The lowest band of a two-dimensional electron in a reversing magnetic field

H = −∂²/∂x² + (−i∂/∂y − A(x))² + V(x) acts in the continuum plane. The field B = A′ is 1 for x < 0, −2 for 0 < x < 1 and 1 for x > 1, and A(0) = 0. V is −0.5 for 0 < x < 1, and otherwise 0. Enclose E, the bottom of the spectrum.

Bounds are rounded outwards (lower ones down, upper ones up), and the least values of G and the parabolas' minima are rounded down. Gaps come from the printed numbers.

Here A = x, −2x and x − 3 in turn. For ψ = e^(iky)f(x), the potential for f is (A − k)² + V, with lowest level E(k). The commutator of the two velocities gives H ≥ −B + V ≥ −1. Keeping some kinetic energy, H ≥ −0.9775∂²/∂x² + 0.15B + V, a potential with steps 0.15, −0.8 and 0.15 whose spectrum starts above −0.026.

From above, take f = 12 + x − x² on −3 < x < 4, and 0 elsewhere.
x | ∫f² | ∫f′² | ∫Af² | ∫A²f²
−3 to 0 | 2061/10 | 57 | −3699/20 | 8667/35
0 to 1 | 4441/30 | 1/3 | −4441/30 | 20668/105
1 to 4 | 2061/10 | 57 | −909/4 | 11628/35
The best k is ⟨A⟩ ≈ −1.0000, with energy 0.2041 + 1.3864 − 1.0000 − 0.1321 (the last from V), so E ≤ 0.459.

At k = −1, for any continuous F, expanding ∫(f′ + Ff)² ≥ 0 bounds E(k) by the least of G = F′ − F² + (A + 1)² + V.
x | F | G | least
below −1.5 | 0.36 + 0.8x | 1.6704 + 1.424x + 0.36x² | 0.262
−1.5 to −1.25 | 0.24 + 0.72x | 1.6624 + 1.6544x + 0.4816x² | 0.264
−1.25 to −1 | 0.14 + 0.64x | 1.6204 + 1.8208x + 0.5904x² | 0.266
−1 to −0.75 | −0.02 + 0.48x | 1.4796 + 2.0192x + 0.7696x² | 0.230
−0.75 to −0.5 | −0.14 + 0.32x | 1.3004 + 2.0896x + 0.8976x² | 0.238
−0.5 to −0.25 | −0.26 + 0.08x | 1.0124 + 2.0416x + 0.9936x² | 0.240
−0.25 to 0 | −0.34 − 0.24x | 0.6444 + 1.8368x + 0.9424x² | 0.244
0 to 0.25 | −0.34 + 0.56x | 0.9444 − 3.6192x + 3.6864x² | 0.270
0.25 to 0.5 | −0.39 + 0.76x | 1.1079 − 3.4072x + 3.4224x² | 0.259
0.5 to 0.75 | −0.39 + 0.76x | 1.1079 − 3.4072x + 3.4224x² | 0.259
0.75 to 1 | −0.21 + 0.52x | 0.9759 − 3.7816x + 3.7296x² | 0.237
1 to 1.25 | 0.55 − 0.24x | 3.4575 − 3.736x + 0.9424x² | 0.260
1.25 to 1.5 | 0.15 + 0.08x | 4.0575 − 4.024x + 0.9936x² | 0.257
1.5 to 1.75 | −0.21 + 0.32x | 4.2759 − 3.8656x + 0.8976x² | 0.260
1.75 to 2 | −0.49 + 0.48x | 4.2399 − 3.5296x + 0.7696x² | 0.259
2 to 2.25 | −0.65 + 0.56x | 4.1375 − 3.272x + 0.6864x² | 0.250
2.25 to 2.5 | −0.65 + 0.56x | 4.1375 − 3.272x + 0.6864x² | 0.238
above 2.5 | −1.25 + 0.8x | 3.2375 − 2x + 0.36x² | 0.459
So E(−1) ≥ 0.230, against an uncertified estimate of 0.395.

Outside −4.5 ≤ k ≤ 2.5, |A − k| ≥ 2.5 for 0 ≤ x ≤ 1. Any zero of A − k then has 2.5 magnetic lengths of uniform field on each side. Cut out with Neumann ends, that oscillator starts above 0.98|B|, and the potential is higher everywhere else, so E(k) ≥ 0.98. In between, E(k) − k² is a minimum of functions linear in k, so it's concave and lies above its chords. Fine step potentials bound E(k) at each node:
k | E(k) ≥ | parabola below E back to the last node (rounded) | its minimum
−4.5 | 0.999 | – | –
−3.6 | 0.999 | k² + 8.1000k + 17.1990 | 0.796 at −4.05
−2.7 | 0.999 | k² + 6.3000k + 10.7190 | 0.796 at −3.15
−1.7 | 0.698 | k² + 4.0990k + 4.7763 | 0.575 at −2.05
−1.1 | 0.400 | k² + 2.3033k + 1.7237 | 0.397 at −1.15
−1 | 0.394 | k² + 2.0400k + 1.4340 | 0.393 at −1.02
−0.9 | 0.400 | k² + 1.9600k + 1.3540 | 0.393 at −0.98
−0.3 | 0.698 | k² + 1.6967k + 1.1170 | 0.397 at −0.85
0.7 | 0.999 | k² − 0.0990k + 0.5783 | 0.575 at 0.05
1.6 | 0.999 | k² − 2.3000k + 2.1190 | 0.796 at 1.15
2.5 | 0.999 | k² − 4.1000k + 4.9990 | 0.796 at 2.05
The weakest stretch, −1.1 to −1, gives E ≥ 0.393.

Finite elements at k = −1 give E ≤ 0.394724. Adding nodes where the bound is weakest, with each E(k) bounded to five places:
nodes | weakest k | lower | gap/max abs(B) | seconds
2 | −1.00 | −12 | 6.2 | 0.9
4 | 0.66 | −2.4 | 1.4 | 1
7 | −3.60 | 0.18 | 0.11 | 2
11 | −1.02 | 0.39429 | 2.2e-4 | 3
13 | −1.00 | 0.394625 | 5.0e-5 | 4
With 13 nodes, the parabolas stay above the unrounded upper bound outside [−1.02, −0.98], so any minimizing k lies there.

At k = −1, ⟨x⟩ ≈ 0.50, ⟨(A − k)²⟩ ≈ 0.356 and E″ ≈ 1.3, and the regions hold 0.3342, 0.3316 and 0.3342 of the state (uncertified). The band dips at least 0.605 below the bulk Landau level 1.